A spin glass with local fields on the ruby lattice, repeating every 24 sites

The infinite ruby lattice has sites (−1,−1), (2,−1), (1,1), (3,1), (−1,2), (1,3), repeated with periods (5,0) and (0,5), with metric R² = x² + xy + y². Spins σ = ±1 have H = −Σ J σσ′ − Σ η σ, with bonds on the pairs at R² = 3 and those at 4. The couplings have periods (10,0) and (0,10). A cell's sites are a (−1,−1), b (2,−1), c (4,−1), d (7,−1), e (1,1), f (3,1), g (6,1), h (8,1), i (−1,2), j (4,2), k (1,3), l (6,3), m (−1,4), n (2,4), o (4,4), p (7,4), q (1,6), r (3,6), s (6,6), t (8,6), u (−1,7), v (4,7), w (1,8), x (6,8). Two letters name a bond, which may cross into the next cell. Unless listed, J = 1 and η = 0.

Sample 1: J = −1 on bw, cf, gl, rw, st; η = 1 on w; η = −2 on s; η = 2 on u.
Sample 2: J = −1 on ad, cv, ef, ek, hl, ip, nq, or, qr, qu; η = −1 on c, o; η = 1 on f, r; η = −2 on n, v; η = 2 on a, i, u, w.
Sample 3: J = −1 on ad, ah, au, cx, du, ei, ek, hl, lo, lp, nq, qr, rv, sv; η = −1 on f, n, r; η = 1 on h, l, t; η = −2 on a, e; η = 2 on c, d, g, v.
Sample 4: J = −1 on cx, ei, tu, tx; η = −1 on o; η = 1 on i; η = −2 on a, s; η = 2 on t, w.

Bound each sample's ground-state energy per cell, E₀, over all configurations of the infinite lattice.

Per cell, E = −S + 2W, where S is the sum of the strengths |J| and |η|, and W is that sum over the broken (positive) terms. A loop with a negative product of J, or a path [a…b] with a negative product of J and its two end fields, must break one of these terms. If such loops and paths are weighted so that those through each term add to at most its strength, their total weight is at most W. Those tried here repeat no letter, paths have at most 6 terms, and loops must close in the infinite lattice.

Sample 1 has S = 53. Its shortest candidates have 3 terms (ghl, qrw, stx), and the best weights give W ≥ 3. Breaking gh, qr, st in every cell would pay for these, but gives bcfe no break. Allowing up to 4, 5, 6 terms (6, 20, 35 candidates) gives 4, 11/2, 7.
The certificate puts weight 1 on ghl, mpst, norwq, [sxtu], ahiebw, cfjgdx, [svrqu]. So E₀ ≥ −53 + 2·7 = −39.
Setting σ = +1 on the whole cell breaks bw, cf, gl, rw, st, s (a single letter is a field), so W = 7 and E₀ = −39. The shortest loops and paths proved 43% of W. A ground state can break terms with spare strength only at zero density, and here these are ad, au, bc, bv, cv, du, ef, ek, fk, im, ip, jn, jo, km, kn, lo, lp, w.

Sample 2 has S = 64. Its shortest candidates have 3 terms ([cf], [cv], [rv], adu, bcv, ghl, imp, qrw), and the best weights give W ≥ 7. Breaking ad, bc, gh, im, qr, rv, c in every cell would pay for these, but gives auqw no break. Allowing up to 4, 5, 6 terms (27, 72, 167 candidates) gives 10, 10, 11.
The certificate puts weight 1 on adu, ghl, imp, qrw, [rv], bcfe, cvsx, [fjo], [nqu], [vbw], [nkmtu]. So E₀ ≥ −64 + 2·11 = −42.
Setting σ = +1 only on a, e, h, i, r, u, w breaks be, bw, cv, du, gh, im, nq, qw, rv, tu, f, so W = 11 and E₀ = −42. The shortest loops and paths proved 64% of W. Strength is spare on ah, aw, dg, dx, ei, ek, fk, gj, hi, jn, lo, lp, no, or, ps, st, tx, a, c, i, w.

Sample 3 has S = 66. Its shortest candidates have 3 terms ([cf], [hl], adu, efk, ghl, qrw), and the best weights give W ≥ 5. Breaking ad, cf, ef, hl, qr in every cell would pay for these, but gives auqw no break. Allowing up to 4, 5, 6 terms (26, 92, 238 candidates) gives 9, 23/2, 12.
The certificate puts weight 1 on adu, efk, qrw, [cf], [hl], [cxd], [ebv], [gjn], ghipl, [rvst], kmtuqn, [awbcv]. So E₀ ≥ −66 + 2·12 = −42.
Setting σ = −1 only on a, e, f, j, k, n, o, r, w breaks be, bw, cf, cx, du, ek, gj, hl, km, lp, qw, sv, so W = 12 and E₀ = −42. The shortest loops and paths proved 42% of W. Strength is spare on ah, dg, ei, fj, im, jo, lo, mp, no, or, ps, sx, tx, a, d, e, g.

Sample 4 has S = 58. Its shortest candidates have 3 terms ([aw], [st], stx), and the best weights give W ≥ 2. Breaking aw, st in every cell would pay for these, but gives cvsx no break. Allowing up to 4, 5 terms (8, 27 candidates) gives 6, 7.
The certificate puts weight 1 on [aw], [st], cvsx, eimk, [ahi], [orw], [spmt]. So E₀ ≥ −58 + 2·7 = −44.
Setting σ = +1 only on t breaks cx, ei, mt, st, i, w, so W = 7 and E₀ = −44. The shortest loops and paths proved 29% of W.

All this took 0.2 s, with the cell's loops and paths already listed.